A moment bootstrap for the extended Hubbard model on the square lattice of staggered dimers at n = 5/6

Spin-½ electrons move on an infinite two-dimensional lattice with sites A and B in each cell. Each cell's bonds, with the far end's cell offset in brackets, are of three types:
  α (dimers): A–B, with t = 1, V = 0.5
  β (between dimers): B–A(1,0), B–A(0,1), with t = 0.7, V = 0.35
  γ (between dimers): B–A(1,1), with t = 0.7, V = 0.35
Each site has four bonds.

  H = Σ_bonds [−t T_ij + V n_i n_j] + Σ_sites U d_i,

with T_ij = Σ_σ (c†_iσ c_jσ + h.c.), n_i = n_i↑ + n_i↓ and d_i = n_i↑ n_i↓. Here U = 4. There are n = 5/6 electrons per site, or 5/3 per cell, and e is the ground-state energy per site. Which families of operators raise the lower bound on e most?

Bounds on e are rounded outwards (lower ones down, upper ones up). Gaps and percentages come from the rounded bounds.

For any operators O_a, the matrix ⟨O_a† O_b⟩ is positive semidefinite. The expectation values (moments) of a ground state averaged over the symmetries of H obey this. So the least energy of all symmetric moments that do, and that have the given density, is a lower bound, which a sum of squares certifies. Sites are named by position, so B10 is site B of cell (1,0). The equation of motion
  [c↑(A11), H] = −0.7 [c↑(B00) + c↑(B01) + c↑(B10)] + 4 n↓(A11) c↑(A11) − c↑(B11) + 0.35 [n(B00) + n(B01) + n(B10)] c↑(A11) + 0.5 n(B11) c↑(A11)
suggests which O to try.

Positive density matrices on single bonds, kept throughout, give e ≥ −1.6983. At that optimum the amplitudes g = ⟨c†_i↑ c_j↑⟩ around a site have Σg² = 4 × 0.4104² ≈ 0.674, above Pauli's limit ⟨n↑⟩(1 − ⟨n↑⟩) = 0.417 × 0.583 ≈ 0.243. Operators are taken from windows: those of radius 0 to 2, counted in bonds, around the site A00 hold 1, 5 and 13 sites. Taking as O every c_i and c†_i in the largest window gives −0.8101. That optimum has Σg² = 2 × 0.221² + 2 × 0.218² ≈ 0.193. The site is empty, spin up, spin down or doubly occupied with probabilities 0.182, 0.4015, 0.4015 and 0.015, for which Cauchy–Schwarz allows 0.4015(√0.182 + √0.015)² ≈ 0.121, so no state has these moments. Adding b_iσ = (2n_i,−σ − 1)c_iσ gives −0.5647. With windows of radius 0, 1 and 2 this bound is −1.6983, −0.6965 and −0.5647.

Upper bounds come from trial states. Uncorrelated sites, filled at random so as to minimize just the on-site terms, have energy 155/288. A Hartree–Fock state in a tripled cell (local spins up to 0.33, a net spin of 0.08 per site, densities that differ by up to 0.37 on equivalent sites) gives e ≤ −0.1525. Separate strips holding 7/8 of the bonds, in matrix-product states of bond dimension 120, give e ≤ −0.2171. A gap is the distance from a lower bound to −0.2171, relative to the energy 155/288 + 0.2171 ≈ 0.7553 gained over the uncorrelated sites.

Each round now tries every remaining family and keeps the best. One-site operators fill the window of radius 2, and the others that of radius 1, which has 4 bonds. Here a pair i, j is a bond; a triple i, j, k is any three connected sites; l is two bonds from i; ñ_i = n_i − 1; S is the spin. Adjoints and all spin components are included. The 3-site ρ is the density matrix of the sites A00 B00 A01, A00 B00 A11, B00 A01 A11 and B00 A01 A10. A ground state also has ⟨[H, O]⟩ = 0, which is tried for number-conserving O of low degree whose equation needs no new moments. Each entry is the rise of the rounded lower bound, in percent of the distance 0.3476 from −0.5647 to the upper bound, and 0 stands for anything under 0.05.
family | new moments at first | round 1 | round 2 | round 3 | round 4 | round 5 | round 6
{n_i, n_i², S_i, c†_i c_j} | 132 | 0 | 0.1 | 0.5 | 0.2 | 0.2 | 0.1
{c_i c_i, c_i c_j} | 41 | 0 | 0 | 0 | 0.1 | 0.1 | 0
ñ_i c_j | 87 | 16.5 | kept | kept | kept | kept | kept
S_i c_j | 87 | 2.2 | 3.9 | kept | kept | kept | kept
c†_i c_j c_j | 84 | 0 | 0.6 | 1.6 | 1.6 | 1.4 | kept
S_i S_j | 7 | 0 | 0 | 0 | 0 | 0 | 0
ñ_i ñ_j | 7 | 0 | 0 | 0 | 0 | 0 | 0
{c†_i b_j, b†_i b_j} | 56 | 0 | 0 | 0 | 0 | 0 | 0
S_i b_j | 87 | 0.8 | 0.1 | 1.7 | 1.1 | 1.2 | 0.9
c†_i c_j c_k | 501 | 0 | 0.8 | 3.3 | kept | kept | kept
S_i c_l | 137 | 1.8 | 2.8 | 2.8 | 3.6 | kept | kept
S_i S_l | 15 | 0 | 0 | 0 | 0 | 0 | 0
3-site ρ | 263 | 2.7 | 2.0 | 1.6 | 0.8 | 0.8 | 0.3
⟨[H, O]⟩ = 0 | 0 | no equations | 0.1 | 0 | 0.3 | 0.1 | 0.1
Once S_i c_j is in, the gain from c†_i c_j c_k grows from 0.8% to 3.3%.

In the ladder each row adds to those above it. The last columns are some uncertified means at one optimum. Sums and limits use their unrounded values.
added | moments | largest matrix | seconds for this solve alone | lower bound | gap | d_i | T_ij on α | T_ij on β | T_ij on γ | S_i·S_j on β | Σg² | its Cauchy–Schwarz limit
bonds only | 26 | 4 | <0.1 | −1.6983 | 196% | 0.134 | 1.641 | 1.641 | 1.641 | −0.298 | 0.674 | 0.236
c_i | 41 | 13 | <0.1 | −0.8101 | 79% | 0.015 | 0.885 | 0.873 | 0.885 | −0.471 | 0.193 | 0.121
b_i | 77 | 26 | <0.1 | −0.5647 | 46% | 0.086 | 1.070 | 0.700 | 0.763 | −0.194 | 0.169 | 0.209
ñ_i c_j | 164 | 34 | <0.1 | −0.5072 | 38% | 0.064 | 1.052 | 0.654 | 0.685 | −0.201 | 0.152 | 0.190
S_i c_j | 254 | 42 | 0.1 | −0.4937 | 37% | 0.069 | 1.022 | 0.664 | 0.714 | −0.102 | 0.152 | 0.194
c†_i c_j c_k | 734 | 78 | 1 | −0.4822 | 35% | 0.070 | 1.006 | 0.665 | 0.732 | −0.095 | 0.152 | 0.196
S_i c_l | 896 | 90 | 2 | −0.4696 | 33% | 0.073 | 1.020 | 0.654 | 0.730 | −0.081 | 0.152 | 0.199
c†_i c_j c_j | 940 | 98 | 2 | −0.4647 | 33% | 0.074 | 1.015 | 0.656 | 0.735 | −0.082 | 0.152 | 0.199
S_i b_j | 1106 | 106 | 3 | −0.4616 | 32% | 0.076 | 1.021 | 0.655 | 0.736 | −0.083 | 0.153 | 0.201
all the others at once | 1484 | 106 | 4 | −0.4587 | 32% | 0.080 | 1.038 | 0.664 | 0.737 | −0.081 | 0.156 | 0.205
A spin with four neighbours has Σ_j S_i·S_j ≥ −1.5. In the row 'c_i', a site holds a spin with probability 0.803, which allows −1.205, yet the sum is −1.896. The later rows respect this to 0.01.

From the bound −0.4616 after round 6, leaving out c_i costs 0.1572; b_i costs 0.0703; ñ_i c_j costs 0.0468; S_i c_j costs 0.0160; S_i c_l costs 0.0126; c†_i c_j c_k costs 0.0116; c†_i c_j c_j costs 0.0037; S_i b_j costs 0.0031.

The gap 0.2416 of the best bound splits among the terms of H by the difference of their uncertified means:
term | coefficient per site | mean in the bound | in the best trial state | part of the gap
d_i | 4 | 0.0800 | 0.0732 | −0.027
T_ij on α bonds | −0.5 | 1.0384 | 1.1408 | −0.051
n_i n_j on α bonds | 0.25 | 0.5685 | 0.5790 | 0.003
T_ij on β bonds | −0.7 | 0.6637 | 0.4650 | 0.139
n_i n_j on β bonds | 0.35 | 0.6122 | 0.6588 | 0.016
T_ij on γ bonds | −0.35 | 0.7370 | 0.3106 | 0.149
n_i n_j on γ bonds | 0.175 | 0.6104 | 0.6823 | 0.013

Result: −0.4587 ≤ e ≤ −0.2171, a gap of 32%. The best mean-field energy found, −0.1525, is too high by 0.0646 to 0.3062.